A donor off centre in a square quantum well in a magnetic field

An electron between hard walls at z = 0 and 1 has H = ½(p + A)² − 1/r, with r measured from z = 0.375 on the axis, and A = 0.25(−y, x), in effective atomic units. In the continuum, enclose E, the lowest level with L_z = −1, measured from ½π² + 0.25.

Bounds are rounded outwards (lower ones down, upper ones up), with the costs Δ rounded down, and θ and the lowest K up. Percentages come from the printed bounds, and the one after “at most” is rounded up.

With ρ the distance in the plane, 1/r ≤ 1/ρ, and dropping the diamagnetic term gives the two-dimensional level n = 3/2, E ≥ −2/9 − 0.5, the last term being B(L_z − 1)/2.

Subband n is sin(nπz). The next six subbands, 2, 3, 4, 5, 6 and 7, cost 3, 8, 15, 24, 35 and 48 times ½π² more than the lowest, or at least Δ = 14.8, 39.4, 74, 118, 172 and 236. Hydrogen's ground state and the diamagnetic inequality give ⟨1/r⟩ ≤ √(2⟨K⟩) for the whole kinetic energy K. The ratio of that bound to K's excess over the threshold falls as K grows. So in the higher subbands it is greatest at their lowest K, about 20, where it's √40/14.8 ≤ θ = 0.43. So 0.57Δ is left after the attraction. Let V(ρ) be the elements of 1/r from the lowest subband, with V₁ the diagonal one. Keeping that subband alone, the planar well of depth V₁ bounds E from above. Completing a square with each higher subband's remaining cost gives the deeper well W = V₁ + ΣV²/(0.57Δ), which bounds it from below. The table shows three of the V. Its W sums five, unrounded, and charges the rest of the variance to the sixth Δ.
ρ | 1/ρ | V₁ | V to 2 | V to 3 | V to 4 | variance of 1/r | W | 1.3/ρ − 0.271 + 0.03125ρ²
0.04 | 25.0 | 8.71 | 3.7 | −2.3 | −3.5 | 42 | 11.0 | 32.2
0.07 | 14.3 | 6.89 | 2.5 | −1.6 | −2.0 | 14 | 7.83 | 18.3
0.1 | 10.0 | 5.77 | 1.8 | −1.2 | −1.2 | 6.3 | 6.24 | 12.7
0.2 | 5.00 | 3.80 | 0.73 | −0.51 | −0.31 | 0.89 | 3.88 | 6.23
0.3 | 3.33 | 2.83 | 0.36 | −0.27 | −0.098 | 0.21 | 2.85 | 4.07
0.6 | 1.67 | 1.58 | 0.077 | −0.062 | −0.0049 | 0.0098 | 1.58 | 1.91
1 | 1.00 | 0.978 | 0.020 | −0.016 | 3.6e-4 | 6.7e-4 | 0.978 | 1.06
2 | 0.500 | 0.497 | 0.0027 | −0.0023 | 1.7e-4 | 1.3e-5 | 0.497 | 0.504
3 | 0.333 | 0.332 | 8.2e-4 | −6.9e-4 | 5.9e-5 | 1.2e-6 | 0.332 | 0.444
5 | 0.200 | 0.200 | 1.8e-4 | −1.5e-4 | 1.4e-5 | 5.6e-8 | 0.200 | 0.770
The last column is proved to exceed W, so E ≥ −0.5 + 0.271 − 1.3²/(2·1.5²) ≥ −0.605. The mean squared separation along z is 1·(19/192 − 0.5/π²) ≈ 0.048298, so far out V₁ ≈ 1/ρ − 0.0241/ρ³.

Fine staircases put V₁'s level between −0.514243 and −0.514130, so E ≤ −0.514130. All the V² add up to the variance of 1/r in the lowest subband, so W's sum can stop after a few terms, with the remainder charged to the next Δ:
terms | next Δ | lower | gap/binding | seconds
0 | 14.8 | −0.514537 | 0.079% | 0.6
1 | 39.4 | −0.514459 | 0.064% | 0.6
2 | 74 | −0.514453 | 0.063% | 0.6
3 | 118 | −0.514452 | 0.063% | 0.6
5 | 236 | −0.514452 | 0.063% | 0.5
So one subband misses at most 0.063% of the binding energy, which is taken at the upper bound. The staircases' own error is 35% of the last gap.

The one-subband state has ⟨ρ⟩ ≈ 2.01 and ⟨V₁⟩ ≈ 0.604, and ⟨V²⟩/Δ is 0.0014/14.8 ≈ 9.5e-5 for 2, 7.4e-4/39.4 ≈ 1.9e-5 for 3, 2.4e-4/74 ≈ 3.2e-6 for 4, 1.1e-5/118 ≈ 9.3e-8 for 5 and 2.3e-5/172 ≈ 1.3e-7 for 6 (uncertified).

Scaling the whole geometry, with each E measured from its own subband:
width | θ | lower | upper | gap/binding
0.3 | 0.13 | −0.525666 | −0.525547 | 0.023%
0.6 | 0.26 | −0.521679 | −0.521535 | 0.028%
0.8 | 0.35 | −0.518248 | −0.518047 | 0.039%
1 | 0.43 | −0.514452 | −0.514130 | 0.063%
1.2 | 0.52 | −0.510482 | −0.509915 | 0.11%